Free energy of a lattice gas with plaquette interactions

Each site of the infinite square lattice is empty (0) or occupied (1). Every 2×2 block has Boltzmann weight 1 with no particle, one particle, just a pair along y or three particles; 2 with just a pair along x; and is otherwise forbidden. Bound κ = lim Z^(1/N), where Z sums these weights on a rectangle of N sites with free boundaries. The free energy per site is −kT ln κ.

Bounds are rounded outwards (lower ones down, upper ones up), and the gaps between them come from the printed numbers.

Let λₙ and μₙ be the growth factors of Z per row on an open strip and on a cylinder, with rows of n sites along y. Building Z column by column instead uses a matrix S that is symmetric, because the weights are mirror symmetric. Rayleigh's principle for S, with half of a strip as trial vector, gives κ^(n−m) ≥ λₙ/λₘ for odd m < n, and tr Sⁿ gives κⁿ ≤ μₙ for even n (Calkin–Wilf).

Each growth factor is the top eigenvalue of a transfer matrix T. Rows equivalent under spatial symmetry form one class. Entry (i, j) sums the weights of all rows of class j that can follow one of class i. Rows that are forbidden, or that nothing can follow, are left out.

Strip of 1, on 0, 1: T = [1 1; 1 1], so λ₁ = 2.
Strip of 2, on 00, 01, 11: T = [1 2 1; 1 2 1; 1 2 0] has the characteristic factor x² − 3x − 3, so λ₂ = (3 + √21)/2 ≈ 3.7913.
Cylinder of 2, joined both ways round, on 00, 01, 11: T = [1 2 1; 1 4 1; 1 2 0] has the characteristic factor x³ − 5x² − x + 2, so μ₂ ≈ 5.1190.
Strip of 3, on 000, 001, 010, 011, 101, 111: T = [1 2 1 2 1 1; 1 3 0 1 2 1; 1 0 4 4 0 1; 1 1 2 1 0 0; 1 4 0 0 4 1; 1 2 1 0 1 0] maps (24, 27, 26, 15, 38, 18) to (190, 214, 206, 118, 302, 142), so 118/15 ≤ λ₃ ≤ 302/38. Numerically, λ₃ ≈ 7.9230.
Cylinder of 3, on 000, 001, 011, 111: T = [1 3 3 1; 1 4 4 1; 1 4 0 0; 1 3 0 0] has the characteristic factor x⁴ − 5x³ − 22x² + 5x + 1, so μ₃ ≈ 7.7525.
Strip of 4, on 0000, 0001, 0010, 0011, 0101, 0110, 0111, 1001, 1011, 1111: T = [1 2 2 2 2 1 2 1 2 1; 1 3 1 2 2 0 1 2 3 1; 1 1 4 2 4 2 3 0 2 1; 1 2 2 0 2 1 1 1 0 0; 1 2 4 2 8 0 2 0 4 1; 1 0 4 2 0 0 0 0 0 0; 1 1 3 1 2 0 0 0 1 0; 1 4 0 2 0 0 0 4 4 1; 1 3 2 0 4 0 1 2 0 0; 1 2 2 0 2 0 0 1 0 0] maps (25, 26, 34, 18, 48, 12, 18, 23, 26, 16) to (416, 427, 561, 294, 789, 197, 293, 377, 427, 264), so 293/18 ≤ λ₄ ≤ 416/25. Numerically, λ₄ ≈ 16.442.
Cylinder of 4, on 0000, 0001, 0011, 0101, 0111, 1111: T = [1 4 4 2 4 1; 1 5 4 4 5 1; 1 4 2 0 0 0; 1 8 0 16 8 1; 1 5 0 4 1 0; 1 4 0 2 0 0] maps (6, 9, 2, 24, 7, 4) to (130, 194, 46, 522, 154, 90), so 194/9 ≤ μ₄ ≤ 46/2. Numerically, μ₄ ≈ 21.760.
Cylinder of 6, on 000000, 000001, 000011, 000101, 000111, 001001, 001011, 001111, 010101, 010111, 011011, 011111, 111111: T = [1 6 6 6 6 3 12 6 2 6 3 6 1; 1 7 6 9 6 4 16 6 4 9 4 7 1; 1 6 3 4 2 4 6 2 0 0 0 0 0; 1 9 4 24 8 0 16 4 16 20 4 9 1; 1 6 2 8 2 1 4 0 4 4 1 1 0; 1 8 8 0 2 16 32 8 0 8 8 8 1; 1 8 3 8 2 8 12 3 0 0 0 0 0; 1 6 2 4 0 4 6 1 0 0 0 0 0; 1 12 0 48 12 0 0 0 64 48 0 12 1; 1 9 0 20 4 4 0 0 16 8 0 1 0; 1 8 0 8 2 8 0 0 0 0 0 0 0; 1 7 0 9 1 4 0 0 4 1 0 0 0; 1 6 0 6 0 3 0 0 2 0 0 0 0], so μ₆ ≈ 98.326.

Each eigenvalue lies between a Rayleigh quotient and the largest ratio (Tv)ᵢ/vᵢ of a positive vector (Collatz–Wielandt), and what follows uses those enclosures unrounded, or the exact values. The table skips some odd n, takes the best m, and gives the least gap so far in ln κ over the estimated entropy, Δ ≈ 0.26 per site.
n | m | κ ≥ | κ ≤ | gap/Δ | time
2 | 1 | 1.8956 | 2.2626 | 68% | <0.01 s
3 | 1 | 1.9903 | – | 49% | <0.01 s
4 | 3 | 2.0751 | 2.1599 | 15% | <0.01 s
5 | 3 | 2.1147 | – | 8.1% | <0.01 s
6 | 3 | 2.1036 | 2.1484 | 6.1% | <0.01 s
8 | 3 | 2.1142 | 2.1460 | 5.7% | <0.01 s
10 | 5 | 2.1229 | 2.1452 | 4.0% | 0.03 s
12 | 5 | 2.12785 | 2.14492 | 3.1% | 0.05 s
14 | 5 | 2.13103 | 2.14482 | 2.5% | 0.2 s
15 | 13 | 2.144704 | – | 0.021% | 0.2 s
16 | 5 | 2.133264 | 2.144781 | 0.014% | 0.9 s

Parity matters here: λ₅/λ₄ = 2.155 exceeds κ and μ₃^(1/3) = 1.979 is below κ. The trial vector may also weight the states 0, 1 along each side of the strip: (1, 3) lifts √(λ₃/λ₁) from 1.9903 to 2.1387, and (1, 2) lifts √(λ₅/λ₃) from 2.11474 to 2.14452. Strips and cylinders with rows along x give 2.129 ≤ κ ≤ 2.148 up to n = 10.

Altogether 2.144704 ≤ κ ≤ 2.144781, so 0.763001 ≤ ln κ ≤ 0.763038. With all weights raised to the powers 1 ∓ 0.02, μ₁₆ gives κ ≤ 2.123581 and κ ≤ 2.166619. As ln κ is convex in that power, chords to κ ≥ 2.144704 bound its slope, the mean log weight per site: 0.494 ≤ ⟨ln w⟩ ≤ 0.509. So the entropy has 0.254 ≤ ln κ − ⟨ln w⟩ ≤ 0.270.